Raising a lower bound with cutting planes, one fixed square at a time: one N–O σ bond and one lone pair of formaldoxime with its N–O bond stretched to 2.45 Å

Formaldoxime (CH₃NO, SMILES C=NO), with its N–O bond stretched from 1.39 to 2.45 Å. We keep 4 electrons in 3 localized RHF/cc-pVDZ orbitals, and freeze the other 20. Filled in the mean field: 1 = σ(N–O), 2 = p(O). Empty: 3 = σ*(N–O).

Let a_p and b_p remove an up and a down electron from orbital p, and E_pq = a_p†a_q + b_p†b_q. Then H = Σ h_pq E_pq + ½ Σ (pq|rs) (E_pq E_rs − δ_qr E_ps) is defined by these rounded integrals, with h_pq = h_qp and (pq|rs) = (qp|rs) = (rs|pq). Any others are set to zero. That can drop small repulsion integrals. With that and the rounding, this H is only a model of the active space. Energies are in millihartree.
h11 = −1837, h22 = −2201, h33 = −1370, h13 = 493
(11|11) = 491, (11|22) = 511, (11|33) = 450, (22|22) = 770, (22|33) = 384, (33|33) = 541
(12|12) = 24, (13|13) = 199, (23|23) = 14
(11|13) = −85, (22|13) = −213, (33|13) = 62
(12|23) = −18

E₀ is the lowest energy of this finite-basis H for N↑ = 2 up and N↓ = 2 down electrons. Write u_p = a_p†a_p and d_p = b_p†b_p for the occupations. ⟨H⟩ is linear in the moments, the expectation values of normal-ordered products, which make up the reduced density matrices (RDMs). As H is real, we can take the state to be real, so that a product and its adjoint have the same moment. We also average every state over exchanging up and down, so that ⟨d1⟩ = ⟨u1⟩ and so on. Minimizing ⟨H⟩ over all values of the moments that meet a chosen set of necessary conditions is a semidefinite program, and gives a lower bound (the variational 2-RDM method, or bootstrap).

The N-representability conditions that we impose are:
- Sum rules: ⟨(N↑ − 2)X⟩ = ⟨(N↓ − 2)X⟩ = 0, where X is 1, a_p†a_q or b_p†b_q.
- Box bounds: a product of occupations has a moment between 0 and 1, and any other moment is within ±0.5.
- ⟨A†A⟩ ≥ 0 for each single operator A that is a product of one or two creators or annihilators.
- The square O†O has ⟨O†O⟩ ≥ 0 for every real combination O of the operators in a chosen basis, so that their moment matrix ⟨A†B⟩ is positive semidefinite. It has a block for each way of changing N↑ and N↓, up to exchanging them: a†a (with b†b and 1), a†b, aa, ba, a†a†, a†b†, a and a†. Complete blocks give the P (pair), Q (hole pair) and G (particle–hole) conditions. With only two holes, Q alone would already be exact.

This H is small enough to diagonalize, so we do that first. To make a trial state, we take the main kets of the exact lowest state, and optimize and round their amplitudes. This trial state, which we don't normalize, gives an upper bound. In its kets, pq creates the singlet pair a_p†b_q† + a_q†b_p†, and pp creates a_p†b_p†.
ψ = 100|11 22⟩ − 41|22 33⟩ + 13|13 22⟩
Its energy is U ≈ −4900.758, and its correlation energy, counted from its first ket, is 82. The orbitals hold 1.69, 2.00 and 0.31 electrons. By the gap we mean U minus the lower bound, and by a gain or loss a rise or fall of the lower bound. We also solve with complete blocks beforehand, and use that bound and E₀ to judge our progress and decide when to stop.

We start with an empty basis. The bound is then −6043.

Instead of enlarging the basis, we now add cutting planes: single conditions ⟨O†O⟩ ≥ 0, in which O has up to 4 terms with fixed coefficients. The problem is then a linear program. The most violated cut on a few operators is the lowest eigenvector of their moment matrix at the minimizer. We also try 1 − θ times that matrix plus θ times the trial state's, which favours an O that nearly annihilates ψ. The eigenvectors are scaled and rounded to integers.

If the square averages to −v at the minimizer and to s in ψ, then moving the minimizer a fraction v/(v + s) of the way to ψ satisfies the cut. So its gain has the ceiling gap × v/(v + s). At each step we search all the operators, in the basis or not, for small sets that give a violated cut, and shortlist up to ten by cheap estimates that use ψ. We make their cuts for θ = 0, 0.5, 0.8 and 0.95, and discard any that the minimizer satisfies. We try the rest by solving again, and keep the best. Those that we show or work through are picked afterwards: the winner, and a random sample that favours cuts from the same set. Choices are made before rounding, and ties or very near ties are broken arbitrarily. Gains, losses and computed bounds follow from the rounded gaps, so a very small gain or loss shows as zero. Moments, matrix entries, weights and other diagnostics are each rounded from unrounded values, so they can disagree in the last digits, or show as zero when small. Numbers are computed in floating point unless they are called proved. Proved bounds are rounded outwards, and the windows between them come from the printed numbers, as do percentages. By the minimizer we mean the optimal moments, taken near their analytic centre if they aren't unique.

The dual solution is a certificate: it writes ⟨H⟩ as the bound plus nonnegative terms, such as weighted squares. A term's slack is its value in ψ, so the slacks add up to the gap and show where the bound, or ψ, falls short. In a tight certificate, an operator's square can therefore have a large weight only if the operator nearly annihilates ψ. A certificate's split into squares isn't unique, so squares that we quote in different places can come from different splits.

Step 1. The gap is 1142. We try 16 cuts, and show 7.
Terms with most slack, taking at most one from each block: 844(0.5 + ⟨d3a1†a3⟩) has 385; 398(0.5 + ⟨a1†b3†b1a3⟩) has 205; 256(0.5 + ⟨d1a1†a3⟩) has 156.
The minimizer has ⟨d1a1†a3⟩ = −0.5 (0.11 in ψ; coefficient −340 in ⟨H⟩, counting every term with this moment) and ⟨d3a1†a3⟩ = −0.5 (−0.04 in ψ; coefficient 248 in ⟨H⟩). For A = b1a1, B = b3a1, C = b1a3 and D = b3a3,
⟨A†A⟩ = ⟨u1d1⟩ = 1
⟨A†B⟩ = ⟨d1a1†a3⟩ = −0.5, ⟨B†B⟩ = ⟨u1d3⟩ = 0
⟨A†C⟩ = ⟨d1a1†a3⟩ = −0.5, ⟨B†C⟩ = ⟨a1†b3†b1a3⟩ = −0.5, ⟨C†C⟩ = ⟨u1d3⟩ = 0
⟨A†D⟩ = ⟨a1†b1†b3a3⟩ = −0.5, ⟨B†D⟩ = ⟨d3a1†a3⟩ = −0.5, ⟨C†D⟩ = ⟨d3a1†a3⟩ = −0.5, ⟨D†D⟩ = ⟨u3d3⟩ = 0
In ψ, these entries are 0.83; 0.11, 0.01; 0.11, 0.01, 0.01; −0.34, −0.044, −0.04, 0.14.
θ | O | ⟨O†O⟩ | in ψ | ceiling | gain
0 | A + B + C + D | −5.0 | 0.60 | 1020 | 404
0.5 | 2B + 2C + 2D + A | −17 | 0.4 | 1116 | 653
0.95 | 3D + 2B + 2C + A | −22 | 0.1 | 1137 | 751
0.95 | a1†a3 + d3 | −1.0 | 0.22 | 936 | 182
0.95 | 2 a3†b3 − a1†b3 | −2.0 | 0.02 | 1131 | 148
0.5 | b3a1 + b1a3 + b3a3 | −3.0 | 0.02 | 1134 | 546
0.5 | b3a1 + b3a3 | −1.0 | 0.07 | 1067 | 348
We keep the square of 3 b3a3 + 2 b3a1 + 2 b1a3 + b1a1. To see why b3a3 and b1a1 go together, note that b3a3|22 33⟩ = b1a1|11 22⟩. These kets have amplitudes −41 and 100 in ψ, so they cancel in b3a3 + 0.41 b1a1. Its square averages to 0 in ψ, against 0.14 for b3a3 alone.

Step 2. The gap is 391. We try 13 cuts, and show 6.
The minimizer has ⟨a1†b3†b1a3⟩ = −0.5 (0.01 in ψ; coefficient 398 in ⟨H⟩) and ⟨u2a1†a3⟩ = 0.5 (0.06 in ψ; coefficient −780 in ⟨H⟩). For A = a1†a3, B = b1†b3 and C = d2,
⟨A†A⟩ = ⟨u3⟩ − ⟨u1u3⟩ = 0
⟨A†B⟩ = ⟨a1†b3†b1a3⟩ = −0.5, ⟨B†B⟩ = ⟨u3⟩ − ⟨u1u3⟩ = 0
⟨A†C⟩ = ⟨d2a1†a3⟩ = 0.5, ⟨B†C⟩ = ⟨u2a1†a3⟩ = 0.5, ⟨C†C⟩ = ⟨u2⟩ = 1
In ψ, these entries are 0.154; 0.014, 0.15; 0.06, 0.06, 1.
θ | O | ⟨O†O⟩ | in ψ | ceiling | gain
0 | 2A + 2B − C | −7.0 | 1.8 | 311 | 94
0.8 | 3A + 3B − C | −14 | 3.3 | 316 | 85
0 | 2 a1†a3 + 2 b1†b3 − u2 + b3†b1 | −9.0 | 1.2 | 345 | 123
0.5 | 2 a1†b1 − 2 a3†b3 − a1†b3 + a3†b1 | −8.0 | <0.01 | 391 | 74
0.5 | a1†b1 − a3†b3 | −1.0 | 0.06 | 369 | 34
0.95 | a1†b3† − a2†b2† + a3†b1† | −3.0 | 0.06 | 383 | 54
We keep the square of 2 a1†a3 + 2 b1†b3 − u2 + b3†b1. Note that a1†a3|22 33⟩ = b3†b1|11 22⟩. These kets have amplitudes −41 and 100 in ψ, so they cancel in a1†a3 + 0.41 b3†b1. Its square averages to 0.016 in ψ, against 0.15 for a1†a3 alone.

Step 3. The gap is 267.7. We try 9 cuts, and show 5.
The minimizer has ⟨a1†b2†b3a2⟩ = 0.5 (0.00 in ψ; coefficient −72 in ⟨H⟩) and ⟨d2a1†a3⟩ = 0.5 (0.06 in ψ; coefficient −852 in ⟨H⟩). For A = a1†b2†, B = a2†b1†, C = a2†b3† and D = a3†b2†,
⟨A†A⟩ = 1 − ⟨u1⟩ − ⟨u2⟩ + ⟨u1d2⟩ = 0
⟨A†B⟩ = ⟨a1†b2†b1a2⟩ = −0.5, ⟨B†B⟩ = 1 − ⟨u1⟩ − ⟨u2⟩ + ⟨u1d2⟩ = 0
⟨A†C⟩ = ⟨a1†b2†b3a2⟩ = 0.5, ⟨B†C⟩ = −⟨a1†a3⟩ + ⟨d2a1†a3⟩ = 0.25, ⟨C†C⟩ = 1 − ⟨u2⟩ − ⟨u3⟩ + ⟨u2d3⟩ = 0
⟨A†D⟩ = −⟨a1†a3⟩ + ⟨d2a1†a3⟩ = 0.25, ⟨B†D⟩ = ⟨a1†b2†b3a2⟩ = 0.5, ⟨C†D⟩ = ⟨a2†b3†b2a3⟩ = −0.5, ⟨D†D⟩ = 1 − ⟨u2⟩ − ⟨u3⟩ + ⟨u2d3⟩ = 0
In ψ, these entries are 0; 0, 0; 0, 0, 0; 0, 0, 0, 0.
θ | O | ⟨O†O⟩ | in ψ | ceiling | gain
0 | A + B − C − D | −5.0 | 0 | 268 | 74.3
0.5 | a2†a1 − a2†a3 + b2†b1 − b2†b3 | −4.0 | 0 | 268 | 48.0
0.8 | a1†b1 − a2†b2 + a3†b3 | −3.0 | 0 | 268 | 40.7
0.95 | 4 b3a2 + 4 b2a3 − b2a1 − b1a2 | −31 | 5.6 | 227 | 26.0
0 | a1†b2† − a2†b3† | −1.0 | 0 | 268 | 36.0
We keep the square of a1†b2† + a2†b1† − a2†b3† − a3†b2†. Since a3†b2† puts an electron into the nearly full p(O), it nearly annihilates ψ, and its square averages to about 0 there.

Step 4. The gap is 193.4. We try 12 cuts, and show 5.
The minimizer has ⟨a1†b1†b2a2⟩ = −0.5 (0.00 in ψ; coefficient 48 in ⟨H⟩) and ⟨a1†b3†b2a2⟩ = 0.5 (0.00 in ψ; coefficient −72 in ⟨H⟩). For A = a1†b1†, B = a1†b3† and C = a2†b2†,
⟨A†A⟩ = 1 − 2⟨u1⟩ + ⟨u1d1⟩ = 0
⟨A†B⟩ = −⟨a1†a3⟩ + ⟨d1a1†a3⟩ = 0.133, ⟨B†B⟩ = 1 − ⟨u1⟩ − ⟨u3⟩ + ⟨u1d3⟩ = 0.07
⟨A†C⟩ = ⟨a1†b1†b2a2⟩ = −0.5, ⟨B†C⟩ = ⟨a1†b3†b2a2⟩ = 0.5, ⟨C†C⟩ = 1 − 2⟨u2⟩ + ⟨u2d2⟩ = 0
In ψ, these entries are 0.14; 0.04, 0.01; 0, 0, 0.
θ | O | ⟨O†O⟩ | in ψ | ceiling | gain
0 | A − B + C | −2.2 | 0.07 | 187 | 47.4
0.8 | 2B − 2C − A | −6.3 | 0.02 | 193 | 56.4
0 | b1a1 + b2a2 − b1a3 + b3a3 | −2.5 | 1.2 | 131 | 35.7
0.8 | 2 a1†b1† + 2 a2†b2† + a3†b3† | −7.1 | 0.03 | 193 | 42.8
0.5 | a1†b3† − a2†b2† | −0.93 | 0.014 | 191 | 33.6
We keep the square of 2 a1†b3† − 2 a2†b2† − a1†b1†. Note that a1†b3†|13 22⟩ = −a1†b1†|22 33⟩. These kets have amplitudes 13 and −41 in ψ, so they cancel in a1†b3† − 0.32 a1†b1†. Its square averages to less than 0.00001 in ψ, against 0.014 for a1†b3† alone.

Step 5. The gap is 137.0. We try 15 cuts, and show 5.
Terms with most slack: 99(0.5 − ⟨d2a1†a3⟩) has 43; the square of a1†a3 + b1†b3 − 0.5 u2 + 0.5 b3†b1 with weight 70 has 21; 122(0.5 + ⟨a1†b1†b3a3⟩) has 19.
The minimizer has ⟨a1†b1†b3a3⟩ = −0.5 (−0.34 in ψ; coefficient 398 in ⟨H⟩) and ⟨u3⟩ = 0.07 (0.15 in ψ). For A = a1†b3 and B = a3†b1,
⟨A†A⟩ = ⟨u3⟩ − ⟨u1d3⟩ = 0
⟨A†B⟩ = −⟨a1†b1†b3a3⟩ = 0.5, ⟨B†B⟩ = ⟨u1⟩ − ⟨u1d3⟩ = 0.87
In ψ, these entries are 0.14; 0.341, 0.83.
θ | O | ⟨O†O⟩ | in ψ | ceiling | gain
0 | 2A − B | −1.1 | 0.03 | 133 | 31.7
0.8 | 5A − 2B | −6.5 | <0.01 | 137 | 28.9
0.8 | 3 a2†b1 + 3 a2†b3 − 2 a1†b2 − a3†b2 | −17 | 1.2 | 128 | 9.8
0.95 | 5 a1†b1† + 2 a3†b3† | −6.5 | <0.01 | 137 | 28.9
0 | a1†b2† + a2†b1† | −1.0 | 0 | 137 | 6.0
We keep the square of 2 a1†b3 − a3†b1. Note that a1†b3|22 33⟩ = −a3†b1|11 22⟩. These kets have amplitudes −41 and 100 in ψ, so they cancel in a1†b3 − 0.41 a3†b1. Its square averages to 0 in ψ, against 0.14 for a1†b3 alone.

Step 6. The gap is 105.3. We try 16 cuts, and show 5.
The minimizer has ⟨d2a1†a3⟩ = 0.5 (0.06 in ψ; coefficient −852 in ⟨H⟩) and ⟨a1†b1†b2a2⟩ = −0.5 (0.00 in ψ; coefficient 48 in ⟨H⟩). For A = a1†b2, B = a2†b1, C = a2†b3 and D = a3†b2,
⟨A†A⟩ = ⟨u2⟩ − ⟨u1d2⟩ = 0
⟨A†B⟩ = −⟨a1†b1†b2a2⟩ = 0.5, ⟨B†B⟩ = ⟨u1⟩ − ⟨u1d2⟩ = 0
⟨A†C⟩ = −⟨a1†b3†b2a2⟩ = 0.32, ⟨B†C⟩ = ⟨a1†a3⟩ − ⟨d2a1†a3⟩ = −0.14, ⟨C†C⟩ = ⟨u3⟩ − ⟨u2d3⟩ = 0
⟨A†D⟩ = −⟨d2a1†a3⟩ = −0.5, ⟨B†D⟩ = −⟨a1†b3†b2a2⟩ = 0.32, ⟨C†D⟩ = −⟨a2†b2†b3a3⟩ = 0.5, ⟨D†D⟩ = ⟨u2⟩ − ⟨u2d3⟩ = 1
In ψ, these entries are 0.15; 0, 0; 0, 0, 0; −0.06, 0, 0, 0.85.
θ | O | ⟨O†O⟩ | in ψ | ceiling | gain
0 | 2A − 2B − 2C + D | −12 | 1.2 | 96 | 10.3
0.95 | 8B + 7C − 2A − D | −54 | 1.2 | 103 | 12.2
0 | a1†a2 + a2†a1 + b2†b1 | −2.0 | 0.15 | 98 | 12.0
0.95 | 3 a2†b1 + 3 a2†b3 − a1†b2 | −7.5 | 0.15 | 103 | 10.0
0.95 | a1†b2† + a2†b1† | −1.0 | 0 | 105 | 6.0
We keep the square of 8 a2†b1 + 7 a2†b3 − 2 a1†b2 − a3†b2. Since a2†b3 puts an electron into the nearly full p(O), it nearly annihilates ψ, and its square averages to about 0 there.

Step 7. The gap is 93.1. We try 16 cuts, and show 5.
The minimizer has ⟨a1†b2†b1a2⟩ = −0.5 (0.00 in ψ; coefficient 48 in ⟨H⟩) and ⟨a1†b1†b2a2⟩ = 0.5 (0.00 in ψ; coefficient 48 in ⟨H⟩). For A = b2†b1, B = a1†a2 and C = a2†a1,
⟨A†A⟩ = ⟨u1⟩ − ⟨u1u2⟩ = 0
⟨A†B⟩ = ⟨a1†b1†b2a2⟩ = 0.5, ⟨B†B⟩ = ⟨u2⟩ − ⟨u1u2⟩ = 0.03
⟨A†C⟩ = ⟨a1†b2†b1a2⟩ = −0.5, ⟨B†C⟩ = 0, ⟨C†C⟩ = ⟨u1⟩ − ⟨u1u2⟩ = 0
In ψ, these entries are 0; 0, 0.15; 0, 0, 0.
θ | O | ⟨O†O⟩ | in ψ | ceiling | gain
0 | 2A − B + C | −4.0 | 0.15 | 90 | 11.7
0.8 | 2C + 2A − B | −6.0 | 0.15 | 91 | 8.9
0.95 | 4C + 4A − B | −20 | 0.2 | 92 | 7.5
0 | a2†a1 + b2†b1 | −1.0 | 0 | 93 | 6.0
0.5 | a1†b1 − a2†b2 | −1.0 | 0.01 | 92 | 6.0
We keep the square of 2 b2†b1 − a1†a2 + a2†a1.

Step 8. The gap is 81.4. We try 18 cuts, and show 7.
The minimizer has ⟨a1†a3⟩ = 0.36 (0.06 in ψ; coefficient 1972 in ⟨H⟩) and ⟨u3⟩ = 0.33 (0.15 in ψ). For A = a1†b3† and B = a3†b3†,
⟨A†A⟩ = 1 − ⟨u1⟩ − ⟨u3⟩ + ⟨u1d3⟩ = 0
⟨A†B⟩ = −⟨a1†a3⟩ + ⟨d3a1†a3⟩ = −0.64, ⟨B†B⟩ = 1 − 2⟨u3⟩ + ⟨u3d3⟩ = 0.67
In ψ, these entries are 0.014; −0.108, 0.832.
θ | O | ⟨O†O⟩ | in ψ | ceiling | gain
0 | 2A + B | −1.9 | 0.46 | 66 | 16.7
0.8 | 4A + B | −4.5 | 0.19 | 78 | 15.9
0.95 | 6A + B | −7.0 | 0.04 | 81 | 12.5
0.5 | 3 a2†b3 − a3†b2 | −2.3 | 0.85 | 59 | 7.5
0.5 | 2 a3†b3 − a3†b1 | −1.9 | 0.46 | 66 | 9.8
0.5 | 3 a2†b2† + a3†b3† | −2.3 | 0.83 | 60 | 7.5
0.5 | 2 a3†b1† + a3†b3† | −1.9 | 0.46 | 66 | 16.7
We keep the square of 2 a1†b3† + a3†b3†.

Step 9. The gap is 64.7. We try 19 cuts, and show 6.
Terms with most slack: the square of a1†a3 + b1†b3 − 0.5 u2 + 0.5 b3†b1 with weight 78 has 23; 43(0.5 − ⟨a1†b1†b2a2⟩) has 22.
The minimizer has ⟨a1†b1†b2a2⟩ = 0.5 (0.00 in ψ; coefficient 48 in ⟨H⟩) and ⟨u1⟩ = 1 (0.85 in ψ). For A = a1†b1† and B = a2†b2†,
⟨A†A⟩ = 1 − 2⟨u1⟩ + ⟨u1d1⟩ = 0
⟨A†B⟩ = ⟨a1†b1†b2a2⟩ = 0.5, ⟨B†B⟩ = 1 − 2⟨u2⟩ + ⟨u2d2⟩ = 0
In ψ, these entries are 0.14; 0, 0.
θ | O | ⟨O†O⟩ | in ψ | ceiling | gain
0 | A − B | −1.0 | 0.14 | 57 | 14.9
0.8 | 2B − A | −2.0 | 0.14 | 60 | 18.5
0.95 | 4B − A | −4.0 | 0.14 | 63 | 20.3
0.95 | 5 b2†b1 − a1†a2 | −5.0 | 0.15 | 63 | 4.1
0.95 | a1†b1 + a2†b2 + a3†b3 | −2.5 | 0 | 65 | 8.4
0.8 | 2 a2†b2† − a1†b1† − a3†b1† | −3.5 | 0.24 | 61 | 17.9
We keep the square of 4 a2†b2† − a1†b1†.

Step 10. The gap is 44.4. We try 13 cuts, and show 6.
The minimizer has ⟨a2†b3†b2a3⟩ = 0.5 (0.00 in ψ; coefficient 28 in ⟨H⟩) and ⟨a2†b2†b3a3⟩ = −0.5 (0.00 in ψ; coefficient 28 in ⟨H⟩). For A = a2†a3, B = b2†b3, C = a3†a2 and D = b3†b2,
⟨A†A⟩ = ⟨u3⟩ − ⟨u2u3⟩ = 0
⟨A†B⟩ = ⟨a2†b3†b2a3⟩ = 0.5, ⟨B†B⟩ = ⟨u3⟩ − ⟨u2u3⟩ = 0
⟨A†C⟩ = 0, ⟨B†C⟩ = ⟨a2†b2†b3a3⟩ = −0.5, ⟨C†C⟩ = ⟨u2⟩ − ⟨u2u3⟩ = 0.67
⟨A†D⟩ = ⟨a2†b2†b3a3⟩ = −0.5, ⟨B†D⟩ = 0, ⟨C†D⟩ = ⟨a2†b3†b2a3⟩ = 0.5, ⟨D†D⟩ = ⟨u2⟩ − ⟨u2u3⟩ = 0.67
In ψ, these entries are 0; 0, 0; 0, 0, 0.85; 0, 0, 0, 0.85.
θ | O | ⟨O†O⟩ | in ψ | ceiling | gain
0 | 2A − 2B − C + D | −7.7 | 1.7 | 36 | 6.2
0.5 | 3A − 3B − C + D | −15 | 1.7 | 40 | 5.9
0.8 | 5A − 5B − C + D | −35 | 1.7 | 42 | 5.4
0.95 | A − B | −1.0 | 0 | 44 | 4.0
0 | 2 b3a3 + b1a1 + b2a2 | −0.92 | 1.0 | 21.3 | 2.4
0 | a2†b3† − a3†b2† | −1.0 | 0 | 44 | 4.0
We keep the square of 2 a2†a3 − 2 b2†b3 − a3†a2 + b3†b2.

Step 11. The gap is 38.2. We try 15 cuts, and show 6.
Terms with most slack: the square of a1†a3 + b1†b3 − 0.5 u2 + 0.5 b3†b1 with weight 78 has 23; the square of a1†b3† + 0.5 a3†b3† with weight 41 has 5.
The minimizer has ⟨a2†b2†b3a3⟩ = −0.5 (0.00 in ψ; coefficient 28 in ⟨H⟩) and ⟨u2d3⟩ = 0.33 (0.15 in ψ). For A = a2†b3 and B = a3†b2,
⟨A†A⟩ = ⟨u3⟩ − ⟨u2d3⟩ = 0
⟨A†B⟩ = −⟨a2†b2†b3a3⟩ = 0.5, ⟨B†B⟩ = ⟨u2⟩ − ⟨u2d3⟩ = 0.67
In ψ, these entries are 0; 0, 0.846.
θ | O | ⟨O†O⟩ | in ψ | ceiling | gain
0 | 2A − B | −1.3 | 0.85 | 23.1 | 1.3
0.5 | 3A − B | −2.3 | 0.85 | 27.9 | 1.6
0.8 | 6A − B | −5.3 | 0.85 | 33 | 1.8
0.95 | 24A − B | −23 | 0.8 | 37 | 2.0
0.95 | 24 a2†b2† + a3†b3† | −23 | 0.8 | 37 | 2.0
0.8 | a2†b3† + a3†b2† | −0.53 | 0 | 38 | 1.3
We keep the square of 24 a2†b3 − a3†b2.

Steps 12 to 17, showing only what we keep:
step | gap | θ | O | ⟨O†O⟩ | in ψ | ceiling | gain
12 | 36.2 | 0.5 | 2 a1†b3† + 2 a3†b1† + a1†b1† + a3†b3† | −2.2 | <0.01 | 36 | 3.6
13 | 32.6 | 0.5 | 3 a1†b3 − a3†b1 | −0.50 | 0.044 | 30 | 15.1
14 | 17.45 | 0 | a1†b3 − a3†b3 | −0.21 | 0.065 | 13.3 | 5.94
15 | 11.51 | 0 | 5 a1†b3 − 2 a3†b1 | −0.14 | 0.002 | 11.3 | 1.39
16 | 10.12 | 0 | a2†a3 − b2†b3 | −0.32 | 0 | 10.1 | 1.28
17 | 8.84 | 0 | 2 u3 − 2 d3 − a1†a3 + b1†b3 | −0.48 | 0.037 | 8.2 | 0.85

With 17 cuts, the bound is −4908.75 and the gap is 7.99. We stop here to keep the program small. These are the cuts' weights in the final certificate, and what each is now worth:
step | gain when added | weight now | loss if removed now
1 | 751 | 25 | 260.9
2 | 123 | 0 | 0.00
3 | 74.3 | 18 | 55.8
4 | 56.4 | 13 | 67.8
5 | 31.7 | 0 | 0.00
6 | 12.2 | 0.77 | 36.1
7 | 11.7 | 3.0 | 5.69
8 | 16.7 | 0 | 0.00
9 | 20.3 | 2.2 | 8.74
10 | 6.2 | 0.013 | 0.03
11 | 2.0 | 0.36 | 6.43
12 | 3.6 | 25 | 27.6
13 | 15.1 | 4.7 | 0.81
14 | 5.94 | 54 | 5.19
15 | 1.39 | 8.4 | 1.07
16 | 1.28 | 3.9 | 1.23
17 | 0.85 | 2.6 | 0.85
Putting the cuts' terms into the basis instead (33 more operators), so that the solver can choose the coefficients, leaves a gap of 0.071.

Completing every block, which gives all of P, Q and G, would leave a gap of 0.071. Adding the T1 and T2 conditions as well, ⟨O†O + OO†⟩ ≥ 0 for every cubic O, would leave 0.071.

For a proof in whole numbers, we take the conditions that we chose, and leave out operators or split blocks wherever that loses little. We then search for whole numbers near their sum-of-squares certificate for 20⟨H⟩, by lattice reduction and simulated annealing, having found nothing good enough for ⟨H⟩, 2⟨H⟩, 4⟨H⟩ or 10⟨H⟩.

Single squares, with |O|² = O†O: 60|2 b2†b1 − a1†a2 + a2†a1|² + 80|a2†a3 − b2†b3|² + 36|2 u3 − 2 d3 − a1†a3 + b1†b3|² + 1148|a1†b3 − a3†b3|² + 188|5 a1†b3 − 2 a3†b1|² + 16|8 a2†b1 + 7 a2†b3 − 2 a1†b2 − a3†b2|² + 7|24 a2†b3 − a3†b2|² + 28|3 a1†b3 − a3†b1|² + 506|3 b3a3 + 2 b3a1 + 2 b1a3 + b1a1|² + 1289|a2†b2†|² + 360|a1†b2† + a2†b1† − a2†b3† − a3†b2†|² + 268|2 a1†b3† − 2 a2†b2† − a1†b1†|² + 48|4 a2†b2† − a1†b1†|² + 498|2 a1†b3† + 2 a3†b1† + a1†b1† + a3†b3†|²
Sum rules: (N↑ − 2)(−43605 + 7498 u1 − 15600 a1†a3 + 12342 u2 + 2614 u3 + 8537 d1 − 13752 b1†b3 + 12271 d2 + 7204 d3)
Subtract the averages of all these from 20⟨H⟩. For example, these coefficients of 20⟨H⟩ split as follows:
⟨a1†a3⟩: 39440 = −3664 (single squares) + 43104 (sum rules)
⟨d1a1†a3⟩: −6800 = 6960 (single squares) − 13752 (sum rules) − 8 (remainder)
⟨u2a1†a3⟩: −15600 = −15600 (sum rules)
⟨a1†b2†b1a2⟩: 960 = 960 (single squares)
⟨a1†b1†b2a2⟩: 960 = 960 (single squares)
⟨a1†b2†b3a2⟩: −1440 = −1440 (single squares)
⟨a1†b3†b1a3⟩: 7960 = 7960 (single squares)
⟨d2a1†a3⟩: −17040 = −3296 (single squares) − 13752 (sum rules) + 8 (remainder)
⟨a1†b1†b3a3⟩: 7960 = 7960 (single squares)
⟨d3a1†a3⟩: 4960 = 18712 (single squares) − 13752 (sum rules)
The remainder is −98147 − 3⟨u1⟩ + 15⟨u3⟩ − 37⟨u1d1⟩ + 35⟨u1d3⟩ + 4⟨u2u3⟩ + 4⟨u2d3⟩ − 8⟨d1a1†a3⟩ + 8⟨d2a1†a3⟩, which by the box bounds is at least −98195.
So E₀ ≥ −98195/20. The computed bound was −4908.75, so this shorter proof gives up 1.00.

With the trial state, we have proved −4909.75 ≤ E₀ ≤ −4900.75, a window of 9.00, or 11% of ψ's correlation energy. Our earlier diagonalization gave E₀ ≈ −4900.83, so the lower bound is off by 8.92 and the upper by 0.08.